Relaxation rate of a facilitated spin chain

In equilibrium the sites of an infinite chain independently hold 0 or 1, with probabilities 1/5 and 4/5. Site i is redrawn at rate 1 if at least one of the sets {i − 1, i + 1}, {i − 1, i + 2}, {i + 1, i + 2} and {i + 2, i + 3} holds only 1's, and is frozen otherwise. Bound the generator's gap Δ.

All bounds are rounded outwards (lower ones down, upper ones up). The percentage width comes from the printed bounds.

Minus the generator is H = Σhᵢ, where hᵢ = g(1 − average over site i), and the rate g depends on the context, which is written with a dot for that site. A site with 111 on its right is always mobile, so that string can spread to free any site, and only constants are invariant.

On 2 free sites (in parentheses) between fixed ones, the nonzero blocks of H are
0(00,01)011 (and 4 more with this spectrum): [[4,−4], [−1,1]]/5, eigenvalues 0, 1
0(00,01,10,11)110 (and 3 more with this spectrum): [[8,−4,−4,0], [−1,5,0,−4], [−1,0,5,−4], [0,−1,−1,2]]/5, eigenvalues 0, 1 (×2), 2
0(01,10,11)100 (and 2 more with this spectrum): [[4,0,−4], [0,4,−4], [−1,−1,2]]/5, eigenvalues 0, 4/5, 6/5
1(00,01,10,11)011 (and 2 more with this spectrum): [[4,−4,0,0], [−1,5,0,−4], [0,0,4,−4], [0,−1,−1,2]]/5, characteristic polynomial x(x − 1)(5x² − 10x + 4), eigenvalues 0, (5 − √5)/5, 1, (5 + √5)/5

On 3 free sites, the slowest blocks of H are
0(001,010,011,100,101,110,111)100 (and 1 more with this spectrum): [[8,0,−4,0,−4,0,0], [0,4,−4,0,0,0,0], [−1,−1,6,0,0,0,−4], [0,0,0,4,0,−4,0], [−1,0,0,0,5,0,−4], [0,0,0,−1,0,5,−4], [0,0,−1,0,−1,−1,3]]/5, characteristic polynomial x(x − 1)(25x² − 45x + 16)(125x³ − 525x² + 670x − 248), eigenvalues 0, (9 − √17)/10, 0.650, 1, (9 + √17)/10, …
1(000,001,010,011,100,101,110,111)011: [[4,−4,0,0,0,0,0,0], [−1,5,0,0,0,−4,0,0], [0,0,8,−4,0,0,−4,0], [0,0,−1,5,0,0,0,−4], [0,0,0,0,4,−4,0,0], [0,−1,0,0,−1,6,0,−4], [0,0,−1,0,0,0,5,−4], [0,0,0,−1,0,−1,−1,3]]/5, characteristic polynomial x(x − 1)²(625x⁵ − 3750x⁴ + 8375x³ − 8550x² + 3916x − 640), eigenvalues 0, 0.381, 0.623, 1 (×2), 1.21, …

A short certificate, checked exactly, is M = 0.22{h₁,h₂} + 0.3{h₂,h₃} + 0.48{h₃,h₄} + 0.55{h₁,h₃} + 0.45{h₂,h₄} + {h₁,h₄} + ΣᵢΣ_P aᵢ(P) Pᵢ ≥ 0, where h = ΣP, with one projector P for each context:
context | a₁, a₂, a₃, a₄ | 1 − Σa
0·011 | 0.73, 0.01, −0.09, 0.15 | 0.2
0·110 | 0.5, 0.4, −0.05, −0.05 | 0.2
0·111 | 0.35, 0.25, 0.25, −0.05 | 0.2
1·010 | 0.05, 0.3, 0.17, 0.28 | 0.2
1·011 | 0.35, 0.1, 0.05, 0.3 | 0.2
1·100 | 0.02, 0.2, 0.22, 0.36 | 0.2
1·101 | 0.12, −0.1, 0.43, 0.35 | 0.2
1·110 | 0.05, 0, 0.26, 0.49 | 0.2
1·111 | −0.04, 0.1, 0.25, 0.49 | 0.2
The anticommutators have total weight 1 at each distance up to 3, as in H², and farther terms commute and have products ≥ 0. So the translates of M add up to at most H² − 0.2H, and Δ ≥ 0.2.

Upper bounds. A test function Σₓe^(ikx)uₓ gives Δ ≤ f/S, its Dirichlet form over its variance, per site. Below, [w] is 1 where the string w occurs and 0 elsewhere. For u = [100010] at k = π, f sums probability × rate × |change|² over one direction of each move that contributes: 1000(1→0)011 0.0006554 × 1/5 × 1; 10001(1→0)01 0.0006554 × 1/5 × 1; 10001(1→0)1 256/78125 × 1/5 × 1. S is the Fourier sum of the covariances at all distances, and both come from unrounded values. The best few distinct bounds from each length of string, with k the best multiple of π/2 or π/3 for each u:
u | mean | covariance at distance 0, 1, … | k | S | f | Δ ≤
[0] | 1/5 | 4/25 | 0 | 4/25 | 2304/15625 | 576/625
[01] | 4/25 | 84/625, −16/625 | π | 116/625 | 2944/15625 | 736/725
[11] | 16/25 | 144/625, 64/625 | 0 | 272/625 | 1408/3125 | 88/85
[000] | 1/125 | 124/15625, 24/15625, 4/15625 | 0 | 36/3125 | 832/78125 | 208/225
[101] | 16/125 | 0.112, −256/15625, 64/15625 | π | 2384/15625 | 11968/78125 | 748/745
[0000] | 1/625 | 0.00160, 0.000317, 24/390625, 4/390625 | 0 | 928/390625 | 832/390625 | 26/29
[00010] | 4/3125 | 0.00128, −1.64×10⁻⁶, −1.64×10⁻⁶, −1.64×10⁻⁶, … | π | 0.001295 | 0.001147 | 0.886
[100010] | 16/15625 | 0.00102, −1.05×10⁻⁶, −1.05×10⁻⁶, −1.05×10⁻⁶, … | π | 0.001038 | 0.0009175 | 0.884
Optimizing u on 2, 3, 7, 9 sites (2, 4, 64, 256 parameters, 0.4 s) gives Δ ≤ 0.890, 0.757, 0.410, 0.380 at k = 0.

Lower bounds. Let εₘ be the least nonzero level of m consecutive terms with the worst fixed boundary. Terms more than 3 apart commute, so their products are ≥ 0, and ‖h‖ ≤ 1. Squaring the block and adding its translates, as Knabe did, then gives Δ ≥ (mεₘ − 3²)/(m − 3), which no length below makes positive. More flexibly, a semidefinite program makes Σᵢⱼhᵢhⱼ/(m − |i − j|) − γΣhᵢ/m + Y⊗1 − 1⊗Y ≥ 0 on the block, where Y acts on the excited states of m − 1 terms, within each class of strings that they connect. Over all translates Y cancels and only distant products are missing, so H² ≥ γH and Δ ≥ γ.
m | largest matrix | εₘ ≥ | that boundary | unknowns in Y | γ | seconds
4 | 16 | 0.3506 | 0…011 | 285 | 0.288 | 0.1
5 | 32 | 0.3800 | 0…011 | 1243 | 0.315 | 0.9
6 | 64 | 0.3844 | 0…011 | 5198 | 0.319 | 28
7 | 128 | 0.3849 | 0…011 | – | not run | 0.07
8 | 256 | 0.3818 | 0…011 | – | not run | 0.3

What mattered at m = 5. Each version of that inequality is limited by a worst block state (uncertified), whose products at distance 0, 1, … add up to about the best γ, in units of its energy. With Y = 0 it has 21, 16, 17, 26, 20% of its energy on successive terms (averaged over degenerate states), whereas Y forces equal shares.
version | % of its energy in the leading contexts | products by distance | γ
Y = 0 | 1·111: 32, 0·111: 26, 0·011: 24, 1·110: 9, the rest: 9 | 1.000, 0.189, −0.686, −0.619, 0.003 | none
no products beyond distance 3 | 1·111: 27, 0·111: 23, 0·011: 22, 1·011: 8, the rest: 20 | 1.000, 0.099, −0.539, −0.262 | 0.298
full | 1·111: 28, 0·111: 23, 0·011: 22, 1·011: 7, the rest: 20 | 1.000, 0.100, −0.526, −0.266, 0.008 | 0.315

So 0.319 ≤ Δ ≤ 0.380, a width of 16% of the upper bound.